The low levels of Li₂H₆¹¹⁺ as a bicapped trigonal antiprism

Nuclei 1–3 (charge 1) are at height z = 0.24, 0.36 from the z axis, at azimuths 0°, 120° and 240°; nuclei 4–6 (charge 1) are at height z = −0.24, 0.36 from the z axis, at azimuths 60°, 180° and 300°; nucleus 7 (charge 3) is at (0,0,0.6); nucleus 8 (charge 3) is at (0,0,−0.6). They are held fixed. An electron in ℝ³, at distances r₁, …, r₈ from them, has H = −½Δ − 1/r₁ − … − 1/r₆ − 3/r₇ − 3/r₈ in atomic units. Which levels lie below −6.125, and in what order?

Bounds are rounded outwards (lower ones down, upper ones up). Gaps come from the printed bounds.

The point group D₃d makes the sites within {1–6} and {7,8} equivalent. Its 6 symmetry sectors are named here by a function that belongs to each, about the centroid, (s) being the invariant one and φ the azimuth; (x,y) and (xy) are 2-fold. The second level of (s) is called 2(s). One s orbital on each of the 8 sites spans 2×(s), (x,y), 2×(z) and (xy), and the 24 p orbitals span 3×(s), 4×(x,y), 3×(z), 4×(xy), (sin 3φ) and (z sin 3φ).

The table gives the distances Rᵢⱼ and, from their unrounded values, the potential of the other charges Zⱼ and ⟨H⟩ (rounded up) in each nucleus's own 1s orbital.
site | to 1 | to 2 | to 3 | to 4 | to 5 | to 6 | to 7 | to 8 | Σ Zⱼ/Rᵢⱼ | 1s energy
1 | 0 | 0.624 | 0.624 | 0.6 | 0.865 | 0.6 | 0.509 | 0.914 | 16.9 | −9.66
7 | 0.509 | 0.509 | 0.509 | 0.914 | 0.914 | 0.914 | 0 | 1.2 | 11.7 | −15.4

By Birman–Schwinger, the levels below −(3.5)²/2 are as many as the eigenvalues above 3.5 of Σ ZᵢPᵢₙ/n, where Zᵢ is site i's charge and Pᵢₙ projects on its shell n of Sturmians (hydrogen orbitals with exponent 3.5) in the inner product of −½Δ + 6.125. Past shell N, replacing 1/n by 0 can only lower that count, and by 1/(N+1) only raise it. The larger count is finite once 12/(N+1) < 3.5, from N = 3 on. Interval arithmetic gives these numbers of levels in each sector, and of states in all:
N | (s) | (x,y) | (z) | (xy) | others | states | time
2 | ≥1 | ≥0 | ≥1 | ≥0 | ≥0 | ≥2 | 10 ms
3 | 1–4 | 1–3 | 1–3 | 0–2 | 0 | 4–17 | 30 ms
4 | 3 | 1 | 1–3 | 1–2 | 0 | 8–12 | 30 ms
6 | 3 | 1 | 2 | 2 | 0 | 11 | 70 ms
So exactly 11 states, not counting spin, lie below −6.125.

Moving the exponent from 3.5 until a count changes encloses each level E.
level | N=4 (0.1 s) | N=8 (0.4 s) | N=13 (6.1 s) | functions | last gap/(−E)
1(s) | [−18.18, −17.52] | [−18.006, −17.936] | [−17.988, −17.968] | 640 | 0.1%
2(s) | [−10.9, −8.2] | [−10.10, −9.85] | [−10.033, −9.975] | 640 | 0.6%
3(s) | [−8.22, −7.31] | [−8.029, −7.963] | [−8.013, −7.997] | 640 | 0.2%
1(x,y) | [−11.20, −10.76] | [−11.121, −11.101] | [−11.1164, −11.1132] | 1089 | 0.03%
1(z) | [−15.7, −13.9] | [−15.24, −15.05] | [−15.184, −15.135] | 640 | 0.3%
2(z) | [−7.12, −5.39] | [−6.755, −6.672] | [−6.734, −6.717] | 640 | 0.3%
1(xy) | [−7.96, −6.64] | [−7.747, −7.704] | [−7.7387, −7.7336] | 1089 | 0.07%
2(xy) | [−6.76, −6.12] | [−6.677, −6.665] | [−6.6746, −6.6734] | 1089 | 0.02%
Of 23 pairs of levels in different sectors, these columns order 19, 22 and 23. N = 13 proves 1(s) < 1(z) < 1(x,y) < 2(s) < 3(s) < 1(xy) < 2(z) < 2(xy).

The first excitation, to 1(z), costs between 2.78 and 2.86.

With all lengths times 2, N = 13 gives 1(s) in [−10.848, −10.751], 1(z) in [−10.55, −10.40], 1(x,y) in [−7.5321, −7.5265], 2(s) in [−8.50, −8.39], 3(s) in [−5.631, −5.617], 1(xy) in [−6.303, −6.291], 2(z) in [−6.22, −6.09] and 2(xy) in [−5.2715, −5.2678]. So on the way 1(x,y) crosses 2(s), 3(s) crosses 1(xy) and 3(s) crosses 2(z).